# Aronszajn's intermediate Hamiltonians, which keep a few squares of a positive perturbation: one C–O σ bond and two lone pairs of dihydroxycarbene with its C–O3 bond stretched to 1.50 Å

Dihydroxycarbene (CH₂O₂, SMILES O[C]O, with its heavy atoms numbered from the left), with its C–O3 bond stretched from 1.29 to 1.50 Å. We keep 6 electrons in 4 localized RHF/6-31G orbitals, and freeze the other 18. Filled in the mean field: 1 = sp(O3), 2 = sp(C), 3 = σ(C–O3). Empty: 4 = σ*(C–O3). The exchange integrals (pq|pq) listed below are rounded up, to keep the repulsion positive.

H = Σ h_pq E_pq + ½ Σ (pq|rs) (E_pq E_rs − δ_qr E_ps), where E_pq = a†_p↑ a_q↑ + a†_p↓ a_q↓. It is defined by these rounded integrals, in units of 10 millihartree, with h_pq = h_qp and (pq|rs) = (qp|rs) = (rs|pq). Any others are zero.
h11 = −337, h22 = −251, h33 = −364, h44 = −257, h12 = −4, h13 = −33, h14 = 11, h23 = −19, h24 = −18, h34 = 24
(11|11) = 90, (11|22) = 28, (11|33) = 58, (11|44) = 49, (22|22) = 67, (22|33) = 40, (22|44) = 49, (33|33) = 78, (33|44) = 65, (44|44) = 63
(12|12) = 1, (13|13) = 4, (14|14) = 4, (23|23) = 2, (24|24) = 5, (34|34) = 18
(11|12) = 1, (11|13) = 2, (11|14) = 1, (11|23) = 1, (11|24) = 5, (11|34) = −17, (22|12) = −1, (22|13) = 1, (22|14) = −3, (22|23) = 1, (22|24) = −2, (22|34) = 10, (33|13) = 4, (33|14) = −5, (33|23) = 2, (33|24) = 6, (33|34) = −11, (44|13) = 2, (44|14) = −4, (44|23) = 2, (44|24) = 3
(13|14) = −3, (13|34) = −2, (14|34) = −1, (23|24) = 2, (23|34) = 2, (24|34) = −1

Proved bounds are rounded outwards, and the gaps between them come from the printed numbers. Means, estimates and other approximate numbers below are rounded one at a time, so a list of them can miss its exact total in the last digit, and one that shows as zero may just be small.

Let E be the lowest energy of 6 electrons in a singlet. The plan is to write H = B + V, where B's spectrum is known and V is positive, and then to keep just enough of V. We use the whole space to decide what to keep. But the proof needs V's action on only a few states, so it also works when there are infinitely many, provided that B has only finitely many levels, and no continuum, below E. Write n1 = E_11, T12 = E_12 + E_21 and so on.

## A trial state

H is small enough to diagonalize numerically, so we use the ground state and its energy to choose a short trial state, allowing up to nine configurations and 30 determinants in all. For an upper bound, mix these configurations, where |↑2↓2⟩ means a†_1↑ a†_2↑ a†_2↓ a†_3↓ a†_4↑ a†_4↓ acting on the vacuum, and so on:
φ1 = |2220⟩
φ2 = |2202⟩
φ3 = |2022⟩
φ4 = |↑2↓2⟩ − |↓2↑2⟩
φ5 = |0222⟩
φ6 = |2↑↓2⟩ − |2↓↑2⟩
φ7 = |↑22↓⟩ − |↓22↑⟩
The determinant |2220⟩ has the energy −2·337 − 2·251 − 2·364 + 90 + 67 + 78 + 4·28 + 4·58 + 4·40 − 2·1 − 2·4 − 2·2 = −1179. By the Slater–Condon rules, the lower triangle of ⟨φi|H + 1179|φj⟩ is
φ1: 0
φ2: 18, 193
φ3: 5, 2, 130
φ4: 2, −48, 0, 358
φ5: 4, 4, 1, −44, 209
φ6: 2, −22, −20, 8, 0, 262
φ7: −4, 4, 0, −40, −14, 0, 162
Take ψ = 50 φ1 − 5 φ2 − 2 φ3 − φ4 − φ5 − φ6 + φ7. Then ⟨ψ|H + 1179|ψ⟩ = −5564 and ⟨ψ|ψ⟩ = 2536, so E ≤ −1179 − 5564/2536 ≤ −1181.19.

## Choosing the solvable part

Taking V to be the whole repulsion would leave a lowest energy of about −1960, which is far too low. So put only the repulsion of the density's fluctuation into V. That is ½ Σ (pq|rs) δE_pq δE_rs, with each δE measured from its mean in φ1, and an exact Cholesky factorization shows that it is a sum of squares. What it leaves of H is
−974 − 34.5 n1 − 18.5 n2 − 63 n3 + 24 n4 − 4 T12 − 21.5 T13 − 0.5 T14 − 12 T23 − 1.5 T24 − 6 T34
Squaring a_p ± a_q and its adjoint bounds each ±T_pq by n_p + n_q, by 4 − n_p − n_q, and so by 2. Use the first if φ1 has fewer than two electrons in p and q, the second if it has more, and otherwise 2. Putting those squares into V too leaves
B = −1140 − 9 n1 − 2.5 n2 − 29.5 n3 + 24 n4

From here on, measure energies from −1179, so that the upper bound from ψ is −2.19. With the occupations written in a row, the lowest of B's 10 singlet levels are
−43 for 2220, −16.5 for 2121, −10 for 1221, 10 for 2022, 10.5 for 2211, 16.5 for 1122
Each square that we keep will have rank one, so adding it to B can lift only one level past a given energy. So a tight bound needs a square for each level of B below E. If no level lies between E and the energy of ψ, that is three squares.

## Keeping one square

Since V = H − B is positive, the Cauchy–Schwarz inequality gives V ≥ V|ψ⟩⟨ψ|V/⟨ψ|V|ψ⟩. More generally, for several states u,
V ≥ Σ V|u_j⟩ (S⁻¹)_jk ⟨u_k|V, with S_jk = ⟨u_j|V|u_k⟩,
because the difference is (1 − R)† V (1 − R), for R = Σ |u_j⟩ (S⁻¹)_jk ⟨u_k|V. Call B plus the right-hand side H′. It acts on each u just as H does, so it is best to start with a good trial state.
For the normalized ψ, V has a mean of about 39.5, and Vψ has a length of about 41.0, with 97% of its weight on 2220 and 2.4% on 2202, leaving out any smaller parts.

The lowest levels of H′ are now about −16.50, −10.01 and −2.30. In its lowest state, the part of V that has been left out has a mean of about 70.49.

## The second square

Let w be the lowest state of H′, normalized, and V′ the part of V that is left out. Adding a state χ to the u raises the energy of w by ⟨χ|V′|w⟩²/⟨χ|V′|χ⟩, but the lowest level can't rise past the present second one. For each new square, we evaluate that formula for every configuration of up to six determinants that the u don't already span. The leading candidates are those in the top three, either by that formula or by their weight in w. Here are the leading candidates out of 10 configurations, with computed values.

|2220⟩: weight 0.000 in w, raises its energy by 0.04, new lowest level −16.49
|22↑↓⟩ − |22↓↑⟩: weight 0.000 in w, raises its energy by 1.02, new lowest level −16.31
|2202⟩: weight 0.000 in w, raises its energy by 0.06, new lowest level −16.48
|2↑2↓⟩ − |2↓2↑⟩: weight 1.000 in w, raises its energy by 70.49, new lowest level −10.03
|2↑↓2⟩ − |2↓↑2⟩: weight 0.000 in w, raises its energy by 1.54, new lowest level −16.00

Take χ1 = |2↑2↓⟩ − |2↓2↑⟩. For the normalized χ1, V has a mean of about 70.5, and Vχ1 has a length of about 72.8, with 94% of its weight on 2121, 2.7% on 2112 and 1.9% on 2211, leaving out any smaller parts.

The lowest levels of H′ are now about −10.03, −2.30 and 9.04. In its lowest state, the part of V that has been left out has a mean of about 90.56.

## The third square

|2220⟩: weight 0.001 in w, raises its energy by 6.21, new lowest level −8.14
|22↑↓⟩ − |22↓↑⟩: weight 0.000 in w, raises its energy by 4.35, new lowest level −9.30
|2022⟩: weight 0.000 in w, raises its energy by 0.00, new lowest level −10.03
|↑22↓⟩ − |↓22↑⟩: weight 0.995 in w, raises its energy by 90.56, new lowest level −2.30

Take χ2 = |↑22↓⟩ − |↓22↑⟩. For the normalized χ2, V has a mean of about 91.0, and Vχ2 has a length of about 96.2, with 89% of its weight on 1221, 4.8% on 2211 and 4.3% on 1212, leaving out any smaller parts.

The lowest levels of H′ are now about −2.30, 8.48 and 9.82. In its lowest state, the part of V that has been left out has a mean of about 0.76.
The lowest level is now within about 12% of the upper bound, which is our rule for stopping.

## Proving the bound

Completing squares in two different orders shows that the number of levels of H′ below L is the number of levels of B below L, less the number of negative eigenvalues of the Weinstein–Aronszajn matrix
W_jk = S_jk + ⟨u_j|V (B − L)⁻¹ V|u_k⟩.
Take L = −2.3, which has three levels of B below it. With the states as written, and not normalized, the lower triangle of W is about
ψ: −9.62
χ1: 4.14, −531
χ2: −115, −93.1, −1877
Gaussian elimination in exact arithmetic, on the unrounded matrix, gives pivots of about −9.6, −529 and −470, of which three are negative. So H′ has no level below L, and E ≥ −1179 − 2.3 = −1181.3.

## Result

So −1181.30 ≤ E ≤ −1181.19 is proved for this Hamiltonian. The window is 0.11 wide (about 1.1 millihartree), against the 2.19 by which the upper bound lies below the mean-field determinant. Diagonalizing in floating point gives E ≈ −1181.21, which isn't part of the proof.

# The same method for one C–O π bond and one N–O σ bond of the singlet [CH]ON with its C–O–N–H5 dihedral at 180°

The singlet CH₃NO (SMILES [CH]ON), turned about its O–N bond so that the dihedral C–O–N–H5 is 180° (from 36°). Bond lengths in Å: C–O 1.21; O–N 1.54. We keep 4 electrons in 4 localized RHF/6-31G orbitals, and freeze the other 20. Filled in the mean field: 1 = σ(O–N), 2 = π(C–O). Empty: 3 = π*(C–O), 4 = σ*(O–N). The exchange integrals (pq|pq) listed below are rounded up, to keep the repulsion positive.

H = Σ h_pq E_pq + ½ Σ (pq|rs) (E_pq E_rs − δ_qr E_ps), where E_pq = a†_p↑ a_q↑ + a†_p↓ a_q↓. It is defined by these rounded integrals, in units of 5 millihartree, with h_pq = h_qp and (pq|rs) = (qp|rs) = (rs|pq). Any others are zero.
h11 = −512, h22 = −474, h33 = −271, h44 = −348, h13 = 1, h14 = −78, h23 = 71, h34 = 1
(11|11) = 137, (11|22) = 110, (11|33) = 73, (11|44) = 127, (22|22) = 136, (22|33) = 94, (22|44) = 99, (33|33) = 115, (33|44) = 69, (44|44) = 129
(12|12) = 6, (13|13) = 2, (14|14) = 40, (23|23) = 22, (24|24) = 4, (34|34) = 2
(11|14) = 14, (11|23) = −23, (22|14) = 34, (22|23) = −26, (33|14) = 17, (33|23) = 9, (44|14) = 1, (44|23) = −20
(12|13) = −3, (12|24) = 4, (12|34) = −2, (13|24) = −2, (13|34) = 1, (14|23) = −12, (24|34) = −2

Let E be the lowest energy of 4 electrons in a singlet.

## A trial state

H is small enough to diagonalize numerically, so we use the ground state and its energy to choose a short trial state, allowing up to nine configurations and 30 determinants in all. For an upper bound, mix these configurations, where |↑02↓⟩ means a†_1↑ a†_3↑ a†_3↓ a†_4↓ acting on the vacuum, and so on:
φ1 = |2200⟩
φ2 = |0202⟩
φ3 = |2020⟩
φ4 = |↑↑↓↓⟩ − 2|↑↓↑↓⟩ + |↑↓↓↑⟩ + |↓↑↑↓⟩ − 2|↓↑↓↑⟩ + |↓↓↑↑⟩
φ5 = |0022⟩
φ6 = |↑02↓⟩ − |↓02↑⟩
φ7 = |2↑↓0⟩ − |2↓↑0⟩
φ8 = |2002⟩
φ9 = |↑20↓⟩ − |↓20↑⟩
The determinant |2200⟩ has the energy −2·512 − 2·474 + 137 + 136 + 4·110 − 2·6 = −1271. By the Slater–Condon rules, the lower triangle of ⟨φi|H + 1271|φj⟩ is
φ1: 0
φ2: 40, 280
φ3: 22, 0, 245
φ4: −72, −60, −60, 3204
φ5: 0, 22, 40, −72, 549
φ6: 0, 0, −62, 234, −88, 862
φ7: 4, 0, 74, −102, 0, −44, 226
φ8: 4, 6, 2, 12, 2, −2, −4, 245
φ9: 0, −26, 0, 30, 0, 44, −44, −8, 348
Take ψ = 200 φ1 − 27 φ2 − 18 φ3 + 4 φ4 + 3 φ5 − 2 φ6 + 3 φ7 − 3 φ8 − 2 φ9. Then ⟨ψ|H + 1271|ψ⟩ = −363484 and ⟨ψ|ψ⟩ = 41297, so E ≤ −1271 − 363484/41297 ≤ −1279.80.

## Choosing the solvable part

Taking V to be the whole repulsion would leave a lowest energy of about −2079, which is far too low. So put only the repulsion of the density's fluctuation into V. That is ½ Σ (pq|rs) δE_pq δE_rs, with each δE measured from its mean in φ1, and an exact Cholesky factorization shows that it is a sum of squares. What it leaves of H is
−986 − 110.5 n1 − 66 n2 − 7.5 n3 + 16.5 n4 + T13 + 8 T14 − 16 T23 + T34
Squaring a_p ± a_q and its adjoint bounds each ±T_pq by n_p + n_q, by 4 − n_p − n_q, and so by 2. Use the first if φ1 has fewer than two electrons in p and q, the second if it has more, and otherwise 2. Putting those squares into V too leaves
B = −1036 − 110.5 n1 − 66 n2 − 8.5 n3 + 15.5 n4

From here on, measure energies from −1271, so that the upper bound from ψ is −8.80. With the occupations written in a row, the lowest of B's 20 singlet levels are
−118 for 2200, −60.5 for 2110, −36.5 for 2101, −16 for 1210, −3 for 2020, 8 for 1201, 21 for 2011
Each square that we keep will have rank one, so adding it to B can lift only one level past a given energy. So a tight bound needs a square for each level of B below E. If no level lies between E and the energy of ψ, that is four squares.

## Keeping one square

For the normalized ψ, V has a mean of about 102.8, and Vψ has a length of about 109.4, with 97% of its weight on 2200 and 3.1% on 0202, leaving out any smaller parts.

The lowest levels of H′ are now about −60.51, −36.50 and −16.24. In its lowest state, the part of V that has been left out has a mean of about 173.38.

## The second square

Here are the leading candidates out of 20 configurations, with computed values.

|2200⟩: weight 0.000 in w, raises its energy by 0.51, new lowest level −60.35
|2↑↓0⟩ − |2↓↑0⟩: weight 1.000 in w, raises its energy by 173.38, new lowest level −36.50
|2020⟩: weight 0.000 in w, raises its energy by 10.87, new lowest level −58.56
|0202⟩: weight 0.000 in w, raises its energy by 0.00, new lowest level −60.51
|0↑↓2⟩ − |0↓↑2⟩: weight 0.000 in w, raises its energy by 7.49, new lowest level −56.82

Take χ1 = |2↑↓0⟩ − |2↓↑0⟩. For the normalized χ1, V has a mean of about 173.5, and Vχ1 has a length of about 189.6, with 84% of its weight on 2110, 7.6% on 2020 and 4.5% on 0112, leaving out any smaller parts.

The lowest levels of H′ are now about −36.50, −16.24 and −10.22. In its lowest state, the part of V that has been left out has a mean of about 129.49.

## The third square

|2↑0↓⟩ − |2↓0↑⟩: weight 1.000 in w, raises its energy by 129.49, new lowest level −16.25
|2020⟩: weight 0.000 in w, raises its energy by 0.00, new lowest level −36.50
|↑20↓⟩ − |↓20↑⟩: weight 0.000 in w, raises its energy by 0.00, new lowest level −36.50
|↑↓02⟩ − |↓↑02⟩: weight 0.000 in w, raises its energy by 8.98, new lowest level −32.53
|↑0↓2⟩ − |↓0↑2⟩: weight 0.000 in w, raises its energy by 0.32, new lowest level −36.36

Take χ2 = |2↑0↓⟩ − |2↓0↑⟩. For the normalized χ2, V has a mean of about 129.5, and Vχ2 has a length of about 135.1, with 92% of its weight on 2101 and 7.5% on 1102, leaving out any smaller parts.

The lowest levels of H′ are now about −16.25, −10.23 and −8.60. In its lowest state, the part of V that has been left out has a mean of about 141.93.

## The fourth square

|2200⟩: weight 0.034 in w, raises its energy by 0.02, new lowest level −16.25
|↑2↓0⟩ − |↓2↑0⟩: weight 0.965 in w, raises its energy by 141.90, new lowest level −10.23
|↑↓20⟩ − |↓↑20⟩: weight 0.000 in w, raises its energy by 5.48, new lowest level −15.22
|0202⟩: weight 0.000 in w, raises its energy by 0.00, new lowest level −16.25
|0↑2↓⟩ − |0↓2↑⟩: weight 0.000 in w, raises its energy by 0.24, new lowest level −16.15

Take χ3 = |↑2↓0⟩ − |↓2↑0⟩. For the normalized χ3, V has a mean of about 147.0, and Vχ3 has a length of about 152.0, with 94% of its weight on 1210 and 5.9% on 1120, leaving out any smaller parts.

The lowest levels of H′ are now about −10.23, −8.87 and 7.07. In its lowest state, the part of V that has been left out has a mean of about 180.84.

## The fifth square

|2200⟩: weight 0.020 in w, raises its energy by 60.84, new lowest level −8.95
|2020⟩: weight 0.781 in w, raises its energy by 176.31, new lowest level −8.95
|↑20↓⟩ − |↓20↑⟩: weight 0.021 in w, raises its energy by 2.26, new lowest level −10.01
|↑02↓⟩ − |↓02↑⟩: weight 0.000 in w, raises its energy by 6.28, new lowest level −9.00

Take χ4 = |2020⟩. For the normalized χ4, V has a mean of about 248.0, and Vχ4 has a length of about 262.3, with 89% of its weight on 2020, 4.0% on 2110, 2.8% on 1021 and 2.3% on 0022, leaving out any smaller parts.

The lowest levels of H′ are now about −8.95, 5.78 and 20.72. In its lowest state, the part of V that has been left out has a mean of about 0.34.
The lowest level is now within about 12% of the upper bound, which is our rule for stopping.

## Proving the bound

Take L = −8.95, which has four levels of B below it. With the states as written, and not normalized, the lower triangle of W is about
ψ: −11463
χ1: 820, 194
χ2: 79.9, −13.8, −928
χ3: −8232, −0.931, 100, −5780
χ4: 2201, 2928, −0.659, −0.544, 10555
Gaussian elimination in exact arithmetic, on the unrounded matrix, gives pivots of about −11463, 252, −928, −1245 and −1255, of which four are negative. So H′ has no level below L, and E ≥ −1271 − 8.95 = −1279.95.

## Result

So −1279.95 ≤ E ≤ −1279.80 is proved for this Hamiltonian. The window is 0.15 wide (about 0.75 millihartree), against the 8.8 by which the upper bound lies below the mean-field determinant. Diagonalizing in floating point gives E ≈ −1279.86, which isn't part of the proof.

# The same method for 4 electrons in 4 orbitals of the molecule CC1C=[SiH]1 with its C2–C3 bond stretched to 2.20 Å

The molecule C₃H₆Si (SMILES CC1C=[SiH]1, with its heavy atoms numbered from the left), with its C2–C3 bond stretched from 1.57 to 2.20 Å. Bond lengths in Å: C3–Si 1.77. We keep 4 electrons in 4 localized RHF/6-31G* orbitals, and freeze the other 34. Filled in the mean field: 1 = σ(C3–Si), 2 = sp(C3) − sp(Si). Empty: 3 = π*(C3–Si), 4 = σ*(C3–Si). The exchange integrals (pq|pq) listed below are rounded up, to keep the repulsion positive.

H = Σ h_pq E_pq + ½ Σ (pq|rs) (E_pq E_rs − δ_qr E_ps), where E_pq = a†_p↑ a_q↑ + a†_p↓ a_q↓. It is defined by these rounded integrals, in units of 5 millihartree, with h_pq = h_qp and (pq|rs) = (qp|rs) = (rs|pq). Any others are zero.
h11 = −418, h22 = −316, h33 = −228, h44 = −240, h12 = −2, h13 = 9, h14 = −46, h23 = −35, h24 = −3, h34 = 5
(11|11) = 118, (11|22) = 86, (11|33) = 74, (11|44) = 97, (22|22) = 89, (22|33) = 71, (22|44) = 74, (33|33) = 73, (33|44) = 70, (44|44) = 89
(12|12) = 13, (13|13) = 5, (14|14) = 21, (23|23) = 18, (24|24) = 5, (34|34) = 7
(11|12) = −3, (11|13) = −5, (11|14) = 18, (11|23) = 11, (11|24) = 4, (11|34) = −10, (22|12) = 5, (22|13) = 3, (22|14) = 13, (22|23) = 15, (22|34) = −9, (33|12) = −4, (33|14) = 5, (33|24) = 1, (33|34) = −5, (44|12) = −3, (44|13) = −4, (44|14) = 11, (44|23) = 6, (44|24) = 3, (44|34) = −6
(12|13) = 2, (12|14) = 5, (12|23) = 10, (12|24) = −1, (12|34) = 3, (13|14) = −2, (13|24) = 2, (13|34) = 1, (14|23) = 11, (14|24) = −2, (14|34) = −7, (23|24) = −4, (23|34) = −3, (24|34) = 1

Let E be the lowest energy of 4 electrons in a singlet.

## A trial state

H is small enough to diagonalize numerically, so we use the ground state and its energy to choose a short trial state, allowing up to nine configurations and 30 determinants in all. For an upper bound, mix these configurations, where |2↑↓0⟩ means a†_1↑ a†_1↓ a†_2↑ a†_3↓ acting on the vacuum, and so on:
φ1 = |2200⟩
φ2 = |2020⟩
φ3 = |0202⟩
φ4 = |↑↑↓↓⟩ − 2|↑↓↑↓⟩ + |↑↓↓↑⟩ + |↓↑↑↓⟩ − 2|↓↑↓↑⟩ + |↓↓↑↑⟩
φ5 = |2↑↓0⟩ − |2↓↑0⟩
φ6 = |2↑0↓⟩ − |2↓0↑⟩
φ7 = |↑2↓0⟩ − |↓2↑0⟩
φ8 = |0022⟩
φ9 = |2002⟩
The determinant |2200⟩ has the energy −2·418 − 2·316 + 118 + 89 + 4·86 − 2·13 = −943. By the Slater–Condon rules, the lower triangle of ⟨φi|H + 943|φj⟩ is
φ1: 0
φ2: 18, 128
φ3: 21, 0, 295
φ4: 66, 48, 48, 2790
φ5: 0, −30, 0, −54, 144
φ6: 0, −6, −10, −102, −52, 160
φ7: 0, −20, −14, −48, 8, 2, 232
φ8: 0, 21, 18, 66, 0, 0, 0, 435
φ9: 5, 7, 13, −18, 2, 6, 0, 5, 180
Take ψ = 500 φ1 − 71 φ2 − 34 φ3 − 11 φ4 − 23 φ5 − 18 φ6 − 9 φ7 + 7 φ8 − 9 φ9. Then ⟨ψ|H + 943|ψ⟩ = −1445685 and ⟨ψ|ψ⟩ = 259647, so E ≤ −943 − 1445685/259647 ≤ −948.56.

## Choosing the solvable part

Taking V to be the whole repulsion would leave a lowest energy of about −1516, which is far too low. So put only the repulsion of the density's fluctuation into V. That is ½ Σ (pq|rs) δE_pq δE_rs, with each δE measured from its mean in φ1, and an exact Cholesky factorization shows that it is a sum of squares. What it leaves of H is
−758 − 88.5 n1 − 28.5 n2 + 10.5 n3 + 41 n4 + 2 T12 + 6 T13 + 1.5 T14 + 8 T23 + 2.5 T24 − 24.5 T34
Squaring a_p ± a_q and its adjoint bounds each ±T_pq by n_p + n_q, by 4 − n_p − n_q, and so by 2. Use the first if φ1 has fewer than two electrons in p and q, the second if it has more, and otherwise 2. Putting those squares into V too leaves
B = −802 − 86.5 n1 − 26.5 n2 − 14 n3 + 16.5 n4

From here on, measure energies from −943, so that the upper bound from ψ is −5.56. With the occupations written in a row, the lowest of B's 20 singlet levels are
−85 for 2200, −72.5 for 2110, −60 for 2020, −42 for 2101, −29.5 for 2011, −12.5 for 1210, 0 for 1120, 1 for 2002, 18 for 1201
Each square that we keep will have rank one, so adding it to B can lift only one level past a given energy. So a tight bound needs a square for each level of B below E. If no level lies between E and the energy of ψ, that is six squares.

## Keeping one square

For the normalized ψ, V has a mean of about 77.1, and Vψ has a length of about 79.4, with 96% of its weight on 2200, leaving out any smaller parts.

The lowest levels of H′ are now about −72.54, −60.33 and −42.05. In its lowest state, the part of V that has been left out has a mean of about 143.95.

## The second square

Here are the leading candidates out of 20 configurations, with computed values.

|2200⟩: weight 0.004 in w, raises its energy by 3.85, new lowest level −72.20
|2↑↓0⟩ − |2↓↑0⟩: weight 0.996 in w, raises its energy by 143.90, new lowest level −60.68
|2↑0↓⟩ − |2↓0↑⟩: weight 0.000 in w, raises its energy by 5.49, new lowest level −71.49
|2020⟩: weight 0.000 in w, raises its energy by 1.88, new lowest level −72.43

Take χ1 = |2↑↓0⟩ − |2↓↑0⟩. For the normalized χ1, V has a mean of about 144.5, and Vχ1 has a length of about 153.9, with 88% of its weight on 2110, 2.9% on 2101, 1.9% on 2020 and 1.9% on 0112, leaving out any smaller parts.

The lowest levels of H′ are now about −60.68, −43.25 and −29.62. In its lowest state, the part of V that has been left out has a mean of about 182.51.

## The third square

|2200⟩: weight 0.022 in w, raises its energy by 117.06, new lowest level −43.30
|2↑0↓⟩ − |2↓0↑⟩: weight 0.001 in w, raises its energy by 0.20, new lowest level −60.65
|2020⟩: weight 0.951 in w, raises its energy by 182.35, new lowest level −43.46
|20↑↓⟩ − |20↓↑⟩: weight 0.000 in w, raises its energy by 3.56, new lowest level −60.17

Take χ2 = |2020⟩, which raises the energy of w the most, since we choose by that while the second level is below the upper bound. For the normalized χ2, V has a mean of about 188.0, and Vχ2 has a length of about 198.1, with 90% of its weight on 2020, 1.8% on 1021 and 1.7% on 2011, leaving out any smaller parts.

The lowest levels of H′ are now about −43.46, −30.40 and −12.89. In its lowest state, the part of V that has been left out has a mean of about 109.21.

## The fourth square

|2200⟩: weight 0.006 in w, raises its energy by 6.99, new lowest level −41.16
|2↑0↓⟩ − |2↓0↑⟩: weight 0.936 in w, raises its energy by 108.86, new lowest level −30.68
|20↑↓⟩ − |20↓↑⟩: weight 0.001 in w, raises its energy by 0.05, new lowest level −43.46
|↑↓↑↓⟩ − |↑↓↓↑⟩ − |↓↑↑↓⟩ + |↓↑↓↑⟩: weight 0.000 in w, raises its energy by 1.31, new lowest level −43.12

Take χ3 = |2↑0↓⟩ − |2↓0↑⟩. For the normalized χ3, V has a mean of about 122.0, and Vχ3 has a length of about 127.4, with 92% of its weight on 2101, 4.2% on 2110 and 2.7% on 1111, leaving out any smaller parts.

The lowest levels of H′ are now about −30.68, −12.91 and −6.43. In its lowest state, the part of V that has been left out has a mean of about 166.76.

## The fifth square

|2200⟩: weight 0.012 in w, raises its energy by 0.15, new lowest level −30.64
|20↑↓⟩ − |20↓↑⟩: weight 0.946 in w, raises its energy by 166.61, new lowest level −12.94
|2002⟩: weight 0.000 in w, raises its energy by 3.88, new lowest level −30.11
|↑2↓0⟩ − |↓2↑0⟩: weight 0.000 in w, raises its energy by 0.03, new lowest level −30.68
|↑↓↑↓⟩ − |↑↓↓↑⟩ − |↓↑↑↓⟩ + |↓↑↓↑⟩: weight 0.000 in w, raises its energy by 1.50, new lowest level −30.32

Take χ4 = |20↑↓⟩ − |20↓↑⟩. For the normalized χ4, V has a mean of about 179.5, and Vχ4 has a length of about 186.2, with 93% of its weight on 2011, 2.1% on 2002 and 1.9% on 2020, leaving out any smaller parts.

The lowest levels of H′ are now about −12.94, −6.55 and −1.98. In its lowest state, the part of V that has been left out has a mean of about 126.84.

## The sixth square

|2200⟩: weight 0.001 in w, raises its energy by 1.36, new lowest level −12.66
|↑2↓0⟩ − |↓2↑0⟩: weight 0.982 in w, raises its energy by 126.13, new lowest level −6.55
|↑20↓⟩ − |↓20↑⟩: weight 0.000 in w, raises its energy by 2.59, new lowest level −12.52
|↑↓20⟩ − |↓↑20⟩: weight 0.003 in w, raises its energy by 2.31, new lowest level −12.80

Take χ5 = |↑2↓0⟩ − |↓2↑0⟩. For the normalized χ5, V has a mean of about 128.5, and Vχ5 has a length of about 133.6, with 93% of its weight on 1210 and 2.5% on 1201, leaving out any smaller parts.

The lowest levels of H′ are now about −6.55, −1.98 and 0.05. In its lowest state, the part of V that has been left out has a mean of about 3.97.

## The seventh square

|2200⟩: weight 0.940 in w, raises its energy by 0.00, new lowest level −6.55
|2002⟩: weight 0.001 in w, raises its energy by 0.56, new lowest level −6.52
2|↑↑↓↓⟩ − |↑↓↑↓⟩ − |↑↓↓↑⟩ − |↓↑↑↓⟩ − |↓↑↓↑⟩ + 2|↓↓↑↑⟩: weight 0.015 in w, raises its energy by 1.04, new lowest level −6.39
|↑02↓⟩ − |↓02↑⟩: weight 0.004 in w, raises its energy by 0.86, new lowest level −6.43

Take χ6 = 2|↑↑↓↓⟩ − |↑↓↑↓⟩ − |↑↓↓↑⟩ − |↓↑↑↓⟩ − |↓↑↓↑⟩ + 2|↓↓↑↑⟩. For the normalized χ6, V has a mean of about 187.0, and Vχ6 has a length of about 195.6, with 93% of its weight on 1111 and 1.6% on 1021, leaving out any smaller parts.

The lowest levels of H′ are now about −6.39, −1.76 and 0.09. In its lowest state, the part of V that has been left out has a mean of about 3.52.
More squares could raise the bound further, but we allow only seven.

## Proving the bound

Take L = −6.4, which has six levels of B below it. With the states as written, and not normalized, the lower triangle of W is about
ψ: 55.7
χ1: −217, −284
χ2: −1446, 69.1, −452
χ3: −321, 244, 11.4, −587
χ4: 9309, −23.9, 335, 110, −2220
χ5: 1002, −157, 415, −36.4, −44.4, −5062
χ6: 23441, −369, 155, −246, 215, 428, 13822
Gaussian elimination in exact arithmetic, on the unrounded matrix, gives pivots of about 56, −1126, −10608, −471, −10926, −4614 and −595, of which six are negative. So H′ has no level below L, and E ≥ −943 − 6.4 = −949.4.

## Result

So −949.40 ≤ E ≤ −948.56 is proved for this Hamiltonian. The window is 0.84 wide (about 4.2 millihartree), against the 5.56 by which the upper bound lies below the mean-field determinant. Diagonalizing in floating point gives E ≈ −948.80, which isn't part of the proof.